Stability against breakup of charges (+3, −1, −1, −1, −1) of masses (2, 2, 2, 1, 1)

Five point charges move in continuous three-dimensional space, with H = Σ pᵢ²/2mᵢ + Σᵢ<ⱼ qᵢqⱼ/rᵢⱼ and ħ = 1. Particles 1 to 5 have charges +3, −1, −1, −1, −1 and masses 2, 2, 2, 1, 1. E is the bottom of the spectrum, at zero total momentum, with identical particles symmetric in space. Labels such as 12 name groups of particles. Is there a bound state, and by how much?

All bounds are rounded outwards (lower ones down, upper ones up). Percentages come from the printed numbers and, except the first trial function's, are rounded down.

By the HVZ theorem the continuum starts at the lowest breakup into two fragments. A trial energy proves binding only against lower bounds on those. A fragment with no attraction counts as 0, and a pair with attraction −g/r and ν = 1/mᵢ + 1/mⱼ has −g²/(2ν). Triples are bounded below by a verified local energy (Barta) or by their pairs, and quadruples by a splitting into triples. Upper bounds come from Gaussians or from their own breakups. Rounded outwards:
12, 13: g = 3, ν = 1, energy −4.5
14, 15: g = 3, ν = 1.5, energy −3
123: [−7.4815, −7.4701], at least 66% below its pair 12
124, 125, 134, 135: [−6.2440, −6.2327], at least 38% below its pair 12
145: [−4.8946, −4.8836], at least 62% below its pair 14
1234, 1235: [−8.2422, −8.0989]
1245, 1345: [−7.1440, −7.0287]

The breakups, up to symmetry, are:
fragments | their charges | energy
1234 + 5 | 0, −1 | [−8.2422, −8.0989]
123 + 45 | +1, −2 | [−7.4815, −7.4701]
1245 + 3 | 0, −1 | [−7.1440, −7.0287]
124 + 35 | +1, −2 | [−6.2440, −6.2327]
145 + 23 | +1, −2 | [−4.8946, −4.8836]
245 + 13 | −3, +2 | −4.5
234 + 15 | −3, +2 | −3
2345 + 1 | −4, +3 | 0
The lowest is 1234 + 5.

A first trial function is exp(−Σ aᵢⱼrᵢⱼ²), with a₁₂ = a₁₃ = 2.0, a₁₄ = a₁₅ = 0.071 and the rest zero. Its kinetic energy is (3/2)Σaν ≈ (3/2)(2 × 2.0 × 1 + 2 × 0.071 × 1.5) ≈ 6.32. Each ⟨1/r⟩ is √(8/(πΩ)), where Ω is the pair's resistance in a network of conductances aᵢⱼ: Ω₁₂ = Ω₁₃ = 0.5000, Ω₁₄ = Ω₁₅ = 14.08, Ω₂₃ = 1.000, Ω₂₄ = Ω₂₅ = Ω₃₄ = Ω₃₅ = 14.58, Ω₄₅ = 28.17. The potential energy is −6 × 2.257 − 6 × 0.4253 + 1.596 + 4 × 0.4179 + 0.3007 ≈ −12.53. The total, about −6.21, is 25% short of −8.2422.

Sums of such Gaussians, symmetrized and with every aᵢⱼ locally optimized as a random search adds terms, under a growing cap on their widths, give in ball arithmetic the upper bounds U. Margins are relative, and rounded down.
Gaussians | U | margin below −8.2422 | below −8.0989 (no proof) | seconds
1 | −7.08 | −14.2% | −12.6% | 0.05
4 | −7.94 | −3.67% | −1.97% | 0.2
12 | −8.08 | −1.97% | −0.234% | 0.9
35 | −8.1315 | −1.35% | 0.402% | 2.5
100 | −8.1413 | −1.23% | 0.523% | 7.5
300 | −8.1428 | −1.21% | 0.542% | 39

The best U is 0.044 below the fragments' own upper bound, but two upper bounds prove nothing. Binding stays unproved until 1234 + 5 can be shown to lie above −8.1428. A separate splitting of H into triples gives E ≥ −8.570, so the binding energy is at most 0.472.

In the last trial state (⟨1/r⟩ is rounded so as to raise the energy, and ⟨r⟩ is uncertified):
pairs | qᵢqⱼ | ⟨1/r⟩ | ⟨r⟩ | ⟨r⟩ of the pair alone
12, 13 | −3 | 2.6708 | 0.581 | 0.500
14, 15 | −3 | 0.89115 | 2.23 | 0.750
23 | +1 | 1.7042 | 0.789 | –
24, 25, 34, 35 | +1 | 0.74332 | 2.31 | –
45 | +1 | 0.40922 | 3.53 | –